Low levels of a potential that changes its power, bounded by tangent power laws

In the continuum in three dimensions, H = −∇² + V(r) (ħ = 1, mass ½), with V(r) = 30r√(1 + r²). A level (n,ℓ) has n radial nodes and angular momentum ℓ. Bound (0,0), (0,1), (0,2), (1,1), (2,0), (1,2), (0,4), (2,1) and (3,0), with errors relative to each level's kinetic energy.

Bounds are rounded outwards (lower ones down, upper ones up). Errors and gaps come from the printed numbers.

Here V′ = 30(1 + 2r²)/√(1 + r²) is positive, and V″ = 30r(3 + 2r²)/(1 + r²)^(3/2). If V is a convex function of h(r), each tangent c + a h lies below V and bounds every level from below, by min–max. Concavity gives upper bounds. Any contact radius t is valid. The tables round the best t, and give the tangent's a and c, the level in the potential a h, and the bound that results. Errors are measured from the middle of the node count's intervals, in the last table.

For h = −1/r, rV″ + 2V′ = 30(2 + 9r² + 6r⁴)/(1 + r²)^(3/2) is positive, so V is convex in h. Then a = 30t²(1 + 2t²)/√(1 + t²) and c = 30t(2 + 3t²)/√(1 + t²). The Coulomb levels give E ≥ c − 0.25a²/N², with N = n + ℓ + 1. This is best where t³V′ = 30t³(1 + 2t²)/√(1 + t²) equals 2N².
level | N | t | a | c | level of a h | lower | error
(0,0) | 1 | 0.38 | 5.219 | 25.929 | −6.809 | 19.12 | 61%
(0,1) | 2 | 0.57 | 13.97 | 44.19 | −12.20 | 31.9 | 37%
(0,2) | 3 | 0.71 | 24.76 | 61.00 | −17.03 | 43.9 | 27%
(1,1) | 3 | 0.71 | 24.76 | 61.00 | −17.03 | 43.9 | 64%
(2,0) | 3 | 0.71 | 24.76 | 61.00 | −17.03 | 43.9 | 88%
(1,2) | 4 | 0.83 | 37.81 | 77.92 | −22.34 | 55.5 | 52%
(0,4) | 5 | 0.94 | 53.45 | 95.56 | −28.57 | 66.9 | 18%
(2,1) | 4 | 0.83 | 37.81 | 77.92 | −22.34 | 55.5 | 74%
(3,0) | 4 | 0.83 | 37.81 | 77.92 | −22.34 | 55.5 | 91%

For h = r², rV″ − V′ = −30/(1 + r²)^(3/2) is negative, so V is concave in h. Then a = 15(1 + 2t²)/(t√(1 + t²)) and c = 15t/√(1 + t²). The oscillator gives E ≤ c + M√a, with M = 4n + 2ℓ + 3. This is best where t³V′ = 30t³(1 + 2t²)/√(1 + t²) equals 0.5M².
level | M | t | a | c | level of a h | upper | error
(0,0) | 3 | 0.48 | 41.155 | 6.491 | 19.246 | 25.74 | 9.3%
(0,1) | 5 | 0.65 | 35.698 | 8.175 | 29.874 | 38.05 | 4.0%
(0,2) | 7 | 0.78 | 33.6145 | 9.2255 | 40.5846 | 49.82 | 2.2%
(1,1) | 9 | 0.89 | 32.535 | 9.97 | 51.34 | 61.4 | 4.6%
(2,0) | 11 | 0.99 | 31.87 | 10.55 | 62.10 | 72.7 | 4.9%
(1,2) | 11 | 0.99 | 31.874 | 10.553 | 62.103 | 72.66 | 2.8%
(0,4) | 11 | 0.99 | 31.874 | 10.553 | 62.103 | 72.66 | 0.83%
(2,1) | 13 | 1.08 | 31.45 | 11.01 | 72.90 | 84.0 | 3.7%
(3,0) | 15 | 1.16 | 31.1655 | 11.3611 | 83.7391 | 95.2 | 3.8%

For h = r, V″ = 30r(3 + 2r²)/(1 + r²)^(3/2) is positive, so V is convex in h. Then a = 30(1 + 2t²)/√(1 + t²) and c = −30t³/√(1 + t²). By scaling, E ≥ c + ε a^(2/3), where ε is a node-count bound for −∇² + r.
level | ε | t | a | c | level of a h | lower | error
(0,0) | 2.3381 | 0.46 | 38.789 | −2.653 | 26.792 | 24.13 | 7.7%
(0,1) | 3.3612 | 0.63 | 45.5316 | −6.347 | 42.858 | 36.51 | 6.4%
(0,2) | 4.2481 | 0.76 | 51.48 | −10.48 | 58.79 | 48.3 | 5.3%
(1,1) | 4.8844 | 0.85 | 55.89 | −14.04 | 71.40 | 57.3 | 11%
(2,0) | 5.5205 | 0.94 | 60.49 | −18.16 | 85.07 | 66.9 | 14%
(1,2) | 5.6297 | 0.95 | 61.009 | −18.648 | 87.246 | 68.5 | 11%
(0,4) | 5.7944 | 0.97 | 62.056 | −19.65 | 90.82 | 71.1 | 4.2%
(2,1) | 6.2076 | 1.03 | 65.238 | −22.84 | 100.60 | 77.7 | 14%
(3,0) | 6.7867 | 1.1 | 69.016 | −26.86 | 114.19 | 87.3 | 15%

A validated node count gives the true levels. They are shown with the gap between the best bounds above, the uncertified kinetic energy and mean radius, and the local power 1 + rV″/V′ there:
level | E between | envelope gap | ⟨T⟩ | ⟨r⟩ | power
(0,0) | 24.858 and 24.859 | 17% | 9.48 | 0.447 | 1.40
(0,1) | 37.458 and 37.459 | 10% | 14.9 | 0.615 | 1.59
(0,2) | 49.383 and 49.384 | 7.5% | 20.3 | 0.749 | 1.70
(1,1) | 60.22 and 60.23 | 16% | 25.7 | 0.819 | 1.74
(2,0) | 71.179 and 71.180 | 19% | 31.0 | 0.893 | 1.79
(1,2) | 71.790 and 71.791 | 13% | 31.1 | 0.922 | 1.80
(0,4) | 72.401 and 72.402 | 5.0% | 31.1 | 0.964 | 1.82
(2,1) | 82.64 and 82.65 | 17% | 36.5 | 0.983 | 1.83
(3,0) | 93.59 and 93.60 | 19% | 41.9 | 1.05 | 1.85

Of the eight steps between these levels in order of energy, the envelopes prove (0,0) < (0,1), (0,1) < (0,2), (0,2) < (1,1), (1,1) < (2,0), (0,4) < (2,1) and (2,1) < (3,0). Convexity in −1/r itself (Baumgartner–Grosse–Martin) puts (1,1) above (0,2), (2,0) above (1,1), (2,1) above (1,2) and (3,0) above (2,1), in fact by 11, 11, 11 and 11. Concavity in r² puts (2,0) below (1,2) and (1,2) below (0,4), in fact by 0.61 and 0.61.